Moment hierarchy for the spin-1/2 Heisenberg model on a planar tiling (4³; 4⁶), J = (1, 1, 1)

Spins 1/2 sit on an infinite planar tiling with the polygons (4³; 4⁶) around its vertices. Its 2D cell has twelve sites (A1 to A3, B, C1 to C6, D1, D2), and B(1,−1) is B shifted by (1,−1) cells. Each cell's 24 bonds form three symmetry classes:
class 1, J₁ = 1: A1–B, A1–B(1,−1), A2–B, A2–B(0,−1), A3–B, A3–B(1,0) (making a connected net)
class 2, J₂ = 1: A1–C1, A1–C2, A1–C3, A1–C6, A2–C2, A2–C3(−1,0), A2–C4(−1,0), A2–C5, A3–C1(0,1), A3–C4, A3–C5(0,1), A3–C6 (making a connected net)
class 3, J₃ = 1: C1–D1, C2–D1, C3–D2, C4–D2, C5–D1, C6–D2 (making three-arm stars)
H = Σ J Sᵢ·Sⱼ counts each bond once, with ħ = 1. Bound the ground-state energy per site, e.

Bounds and proved ranges are rounded outwards (lower ends down, upper ends up), and a tiny safety margin can shift even round values. Gaps and percentages come from the printed numbers.

Let c₁, c₂, c₃ be the means of ⟨S·S⟩ over each class. Then e = 0.5 c₁ + c₂ + 0.5 c₃. Squares give a first bound. Their four-spin terms cancel by S×S = iS, and an unbonded pair is given its extreme S·S.
Let S be A1's spin, and L₁ the sum over B, B(1,−1) and L₂ the sum over C1, C2, C3, C6. For U = −4S − 0.5 L₁ − 0.5 L₂ + iS×(L₁ + L₂) and V = 2 + S·(L₁ + L₂),
  0 ≤ U†·U + V² = 16 + 14S·L₁ + 14S·L₂ + L₁² + 2L₁·L₂ + L₂².
On average S·L₁ = 2c₁, S·L₂ = 4c₂, L₁² ≤ 2, L₁·L₂ ≤ 2 and L₂² ≤ 6, so 28c₁ + 56c₂ ≥ −28.
Let S be D1's spin, and L₃ the sum over C1, C2, C5. For U = −2.5 S − 0.5 L₃ + iS×L₃ and V = 1.2 + S·L₃,
  0 ≤ U†·U + V² = 6.1275 + 7.9 S·L₃ + L₃².
On average S·L₃ = 3c₃ and L₃² ≤ 3.75, so 23.7 c₃ ≥ −9.8775.
Multiplying by 1/56 and 0.0211 and adding gives e ≥ −0.70842 + R, with the remainder R = −0.00007 c₃. Since c₃ ≤ 1/4, R ≥ −0.00002. So e ≥ −0.7085.

Any state bounds e from above. These repeat a unit along the given cell vectors, perhaps with commuting or disjoint gates on top, so that interval arithmetic can evaluate them on the infinite lattice.
optimized unit | repeated by | e ≤
twelve unentangled spins | (1,0) (0,1) | −0.5 + 10⁻⁶
twelve spins with 24 commuting gates exp(−iθSᶻSᶻ), one a bond, in local axes | (1,0) (0,1) | −0.6329
one 12-site cluster | (1,0) (0,1) | −0.6178
one 12-site cluster joined by three 4-site gates | (1,0) (0,1) | −0.6447

The matrix ⟨P†Q⟩ over any list of operators is positive semidefinite in every state. A ground state averaged over symmetries keeps its energy, so entries can be equated under translations and 12 point operations, and many vanish or coincide by spin symmetries and time reversal. Optimizing over the remaining entries, or moments, is a semidefinite program, whose dual certificate is verified in interval arithmetic. Lists are centred on A1, B, C1 and D1, with 1 included, and reach is the sum of an operator's sites' distances from the centre, in bonds. For example, with A1, B, C1 as sites 0 to 2, the matrix's real part, summed over components, includes
P \ Q | S₀ | S₁ | S₂ | iS₀×S₁ | iS₀×S₂
S₀ | 3/4 | c₁ | c₂ | −c₁ | −c₂
S₁ | c₁ | 3/4 | ⟨S₁·S₂⟩ | c₁ | 0
S₂ | c₂ | ⟨S₁·S₂⟩ | 3/4 | 0 | c₂
iS₀×S₁ | −c₁ | c₁ | 0 | 3/8 − (1/2)c₁ | (1/2)⟨S₁·S₂⟩
iS₀×S₂ | −c₂ | 0 | c₂ | (1/2)⟨S₁·S₂⟩ | 3/8 − (1/2)c₂

rung | operators added (how many at each centre) | moments | e ≥ | relative gap to −0.6447 | uncertified c₁, c₂, c₃ | seconds
1 | Sᵢ to reach 1 (7+7+4+4) | 13 | −1.5001 | 133% | −0.75, −0.75, −0.75 | <0.1
2 | Sᵢ to reach 3 (53+61+28+16) | 133 | −1.5001 | 133% | −0.75, −0.75, −0.75 | 0.1
3 | Sᵢ·Sⱼ on bonds to reach 3 (24+36+15+9) | 215 | −0.9772 | 52% | −0.48, −0.48, −0.52 | 0.2
4 | Sᵢ×Sⱼ on bonds to reach 3 (24+36+15+9) | 377 | −0.6979 | 8.3% | −0.30, −0.34, −0.41 | 0.3
5 | rank-2 SᵢSⱼ on bonds to reach 3 (24+36+15+9) | 377 | −0.6979 | 8.3% | −0.30, −0.34, −0.41 | 0.4
6 | products of spins two steps apart to reach 2 (81+117+36+18) | 1040 | −0.6770 | 5.0% | −0.29, −0.33, −0.41 | 2
7 | three-spin products to reach 2 (60+60+12+12) | 1327 | −0.6762 | 4.9% | −0.29, −0.33, −0.41 | 3
8 | Sᵢ·Sⱼ on bonds to reach 5 (72+96+39+21); Sᵢ×Sⱼ on bonds to reach 5 (72+96+39+21); rank-2 SᵢSⱼ on bonds to reach 5 (72+96+39+21); three-spin products to reach 4 (156+204+72+48) | 4271 | −0.6701 | 3.9% | −0.29, −0.32, −0.40 | 41
Rank 2 is the symmetric traceless part of the tensor product, and pairs two steps apart get all three products. Three-spin products live on connected triples, as Sᵢ(Sⱼ·Sₖ) and Sᵢ·(Sⱼ×Sₖ). The levels of a three-arm star require 3c₃ ≥ −1.25, but rungs 1, 2 and 3 have −2.25, −2.25 and −1.56. Rung 4 has −1.23.

Starting from rung 7's −0.6762, each group of operators is either dropped or extended by one shell, and the extensions' gains were used to choose rung 8:
operators | e ≥ if dropped | next reach (how many) | moments | e ≥ if extended
Sᵢ | −0.6922 | 4 (91+127+69+31) | 2341 | −0.6751
Sᵢ·Sⱼ on bonds | −0.6763 | 5 (72+96+39+21) | 1881 | −0.6759
Sᵢ×Sⱼ on bonds | −0.6865 | 5 (72+96+39+21) | 2427 | −0.6735
rank-2 SᵢSⱼ on bonds | −0.6762 | 5 (72+96+39+21) | 2981 | −0.6762
products of spins two steps apart | −0.6860 | not run | – | –
three-spin products | −0.6770 | 3 (132+180+60+36) | 1822 | −0.6727
Dropping Sᵢ costs most, 0.016 or 51% of that rung's gap. Of the extensions that were run, that of three-spin products gains most, 0.0035 or 11% of that rung's gap. Adding Sᵢ·Sⱼ on bonds gained 0.5229 at first, but only 0.0001 of that is lost by dropping them now.

Rung 8 raises the −0.7085 worked out above to −0.6701, with a separate certificate that isn't printed. So −0.6701 ≤ e ≤ −0.6447, which is 0.1447 to 0.1701 below the unentangled state's −0.5. Quantum Monte Carlo on 768 sites at temperature 1/40 gives an uncertified −0.6574 ± 0.0001, 50% of the way from the lower bound to the upper. Minimizing and maximizing a mean under rung 7 and e ≤ −0.6447 bounds it too.
symmetry-averaged mean | rung 8, uncertified | best trial state | proved range
c₁ | −0.290 | −0.255 | −0.326 to −0.181
c₂ | −0.324 | −0.319 | −0.358 to −0.273
c₃ | −0.402 | −0.396 | −0.417 to −0.320
S·S on A1–D1 (2 steps) | 0.202 | not run | 0.084 to 0.243
S·S on A1–A2 (2 steps) | 0.198 | not run | 0.066 to 0.245
S·S on A1–C4 (3 steps) | −0.200 | not run | −0.337 to −0.018
S·S on A1–C4(−1,0) (3 steps) | −0.184 | not run | not run
S·S on A1–D1(1,0) (4 steps) | 0.147 | not run | not run

At other values of J₂, rung 7 and a state with commuting gates, its repeating unit and angles chosen afresh for each row, give these bounds, beside the rung's uncertified means:
J₂ | e ≥ | e ≤ | relative gap | c₁ | c₂ | c₃ | S·S on A1–D1
0.25 | −0.4408 | −0.4197 | 5.0% | −0.32 | −0.29 | −0.42 | 0.17
0.5 | −0.5164 | −0.4857 | 6.3% | −0.31 | −0.31 | −0.41 | 0.18
0.75 | −0.5953 | −0.5575 | 6.8% | −0.30 | −0.32 | −0.41 | 0.19
1.25 | −0.7586 | −0.7107 | 6.7% | −0.28 | −0.33 | −0.40 | 0.20
1.5 | −0.8423 | −0.7902 | 6.6% | −0.27 | −0.34 | −0.40 | 0.21
2 | −1.0126 | −0.9526 | 6.3% | −0.26 | −0.34 | −0.39 | 0.21